Order of two Bloch levels at Γ in a tetragonal lattice with space group P4/ncc

A particle in the infinite continuum has H = −∇² + V, with

V = 2 C₁ + 2 C₂
C₁ = sin 2x cos y sin z − cos x sin 2y sin z
C₂ = sin x sin 2z + sin y sin 2z

The coordinates are the phases bᵢ·r of the cell's reciprocal basis, so ∇² = ∂x² + ∂y² + 1.5∂z², with energies in units of ħ²b₁²/2m. Reciprocal vectors G = (h, j, l) have integer entries, and |G|² = h² + j² + 1.5l².

At Bloch vector k = (0, 0, 0), sector A is even under (x, y, z) → (x, −y + π, z + π), and odd under (−x + π, y, z + π) and (x + π, y + π, −z). Sector B is even under (−x + π, y, z + π) and (−y + π, −x + π, z + π), and odd under (y + π, x + π, −z + π). Bound their lowest levels, E_A and E_B, and Δ = E_B − E_A.

Bounds are rounded outwards (lower ones down, upper ones up), and each term in a sum's upper bound is rounded up. Percentages and bounds on Δ come from the printed numbers.

Term by term V ≥ −(2×2 + 2×2) = −8, and subdividing the cell proves V ≥ v = −4.01.

Sector A has symmetrized waves of kinetic energy 1, 2.5, 3.5, …, of which seven are needed.

function | kinetic energy t | mean square
f₁ = cos x | 1 | 1/2
f₂ = sin x cos y sin z | 3.5 | 1/8
f₃ = sin 2y sin z | 5.5 | 1/4
f₄ = cos x sin y sin 2z | 8 | 1/8
f₅ = cos 2x sin 2y sin z | 9.5 | 1/8
f₆ = sin 2x sin 2z | 10 | 1/4
f₇ = sin 3x cos y sin z | 11.5 | 1/8

C₁f₁ = (1/2) f₂ − (1/2) f₃ − (1/2) f₅ + (1/2) f₇
C₂f₁ = f₄ + (1/2) f₆
Vf₁ = f₂ − f₃ + 2 f₄ − f₅ + f₆ + f₇

So f₁ has energy θ = 1, and squared couplings (after normalization) w₂ = 1²/4 = 0.25, w₃ = 1²/2 = 0.5, w₄ = 2²/4 = 1, w₅ = 1²/4 = 0.25, w₆ = 1²/2 = 0.5 and w₇ = 1²/4 = 0.25. Orthogonal to f₁, H ≥ t + v ≥ 2.5 − 4.01 = −1.51. By the Schur complement, any E below −1.51 with Σ w/(t + v − E) ≤ θ − E is a lower bound. At E = −1.52 the sum is 0.25/1.01 + 0.5/3.01 + 1/5.51 + 0.25/7.01 + 0.5/7.51 + 0.25/9.01 ≤ 0.248 + 0.167 + 0.182 + 0.036 + 0.067 + 0.028 = 0.728, and θ − E = 2.52, so E_A ≥ −1.52. Temple's inequality gives nothing from f₁, since −1.51, the bound on the sector's second level, doesn't exceed θ. V averages 0 in f₄, so f₁ + u f₄ has energy (1 + u + 2 u²)/(1 + 0.25 u²), and u = −0.28 gives E_A ≤ 0.86.

Sector B starts at t = 1, 5, 6, …, of which five are needed.

function | t | mean square
g₁ = sin x + sin y | 1 | 1
g₂ = sin 2z | 6 | 1/2
g₃ = sin x sin y sin 2z | 8 | 1/8
g₄ = cos 2x sin 2z + cos 2y sin 2z | 10 | 1/2
g₅ = cos 3x cos y sin z − cos x cos 3y sin z | 11.5 | 1/4

C₁g₁ = −(1/2) g₅
C₂g₁ = g₂ + 2 g₃ − (1/2) g₄
Vg₁ = 2 g₂ + 4 g₃ − g₄ − g₅

Here θ = 1, and w₂ = 2²/2 = 2, w₃ = 4²/8 = 2, w₄ = 1²/2 = 0.5 and w₅ = 1²/4 = 0.25. E must stay below 5 − 4.01 = 0.99. At E = −0.41 the sum is 2/2.4 + 2/4.4 + 0.5/6.4 + 0.25/7.9 ≤ 0.834 + 0.455 + 0.079 + 0.032 = 1.400, and θ − E = 1.41, so E_B ≥ −0.41. Temple fails, as 0.99 ≤ θ. V averages 0 in g₂, so g₁ + u g₂ has energy (1 + 2 u + 3 u²)/(1 + 0.5 u²), and u = −0.37 gives E_B ≤ 0.63.

So far −1.27 ≤ Δ ≤ 2.15, which leaves the order open. Now let P project on a sector's n functions of least kinetic energy, listed above or not. Ritz's upper bound ignores the rest. Schur's lower bound keeps the couplings to them, but lowers V to −4.01 among them. Aronszajn's lowers W = V + 4.01 ≥ 0 to WP(PWP)⁻¹PW, and also bounds the second level, which Temple's inequality needs.

sector | n | Ritz (upper) | Schur | Aronszajn | Temple | (upper − best lower)/splitting | time
A | 1 | 1.00 | −1.52 | −1.52 | no bound | 954% | 4 ms
A | 3 | 0.90 | 0.10 | 0.22 | −58.05 | 258% | 5 ms
A | 8 | 0.80 | 0.34 | 0.41 | −1.10 | 148% | 5 ms
A | 18 | 0.5624 | 0.5520 | 0.5524 | 0.4534 | 3.8% | 7 ms
A | 42 | 0.5572 | 0.5540 | 0.5541 | 0.5076 | 1.2% | 11 ms
A | 94 | 0.5545201 | 0.5545101 | 0.5545102 | 0.5542094 | 0.0037% | 27 ms
A | 209 | 0.55451121 | 0.55451098 | 0.55451098 | 0.55450123 | 8.7×10⁻⁵% | 0.1 s
B | 1 | 1.00 | −0.41 | −0.12 | no bound | 424% | 4 ms
B | 3 | 0.63 | −0.01 | 0.11 | −0.82 | 197% | 4 ms
B | 7 | 0.38 | 0.24 | 0.25 | 0.12 | 49% | 4 ms
B | 16 | 0.302 | 0.288 | 0.289 | 0.236 | 4.9% | 5 ms
B | 36 | 0.29062 | 0.29044 | 0.29044 | 0.28930 | 0.068% | 8 ms
B | 81 | 0.290486 | 0.290463 | 0.290464 | 0.290199 | 0.0083% | 16 ms
B | 179 | 0.29046520 | 0.29046518 | 0.29046517 | 0.29046490 | 7.6×10⁻⁶% | 58 ms

Hence −0.26404603 ≤ Δ ≤ −0.26404578, and B is lower. Among all the levels at this k (uncertified), E_A is shared by bands 4 and 5 and E_B is band 2.

First-order perturbation theory gives Δ = 0, missing the splitting. Second order gives 1 − 0.25/2.5 − 0.5/4.5 − 1/7 − 0.25/8.5 − 0.5/9 − 0.25/10.5 ≈ 0.5373 for A, which is provably too low, by about 6.5% of |Δ|. For B it gives 1 − 2/5 − 2/7 − 0.5/9 − 0.25/10.5 ≈ 0.2349, which is provably too low, by about 21% of |Δ|.

Against E_B ≈ 0.2905, at n = 7 the Ritz value, 0.3728, is 0.0823 too high and the Schur bound, 0.2434, is 0.0471 too low. The omitted part of the state has mean kinetic energy 11 and mean potential −0.4 (uncertified), where the bound assumes −4.01. Giving every omitted function the least of their kinetic energies, 10, makes the Schur bound 0.2089, which multiplies its error by 1.7. Using the floor −8 instead makes the Schur bound 0.0189, which multiplies its error by 5.8.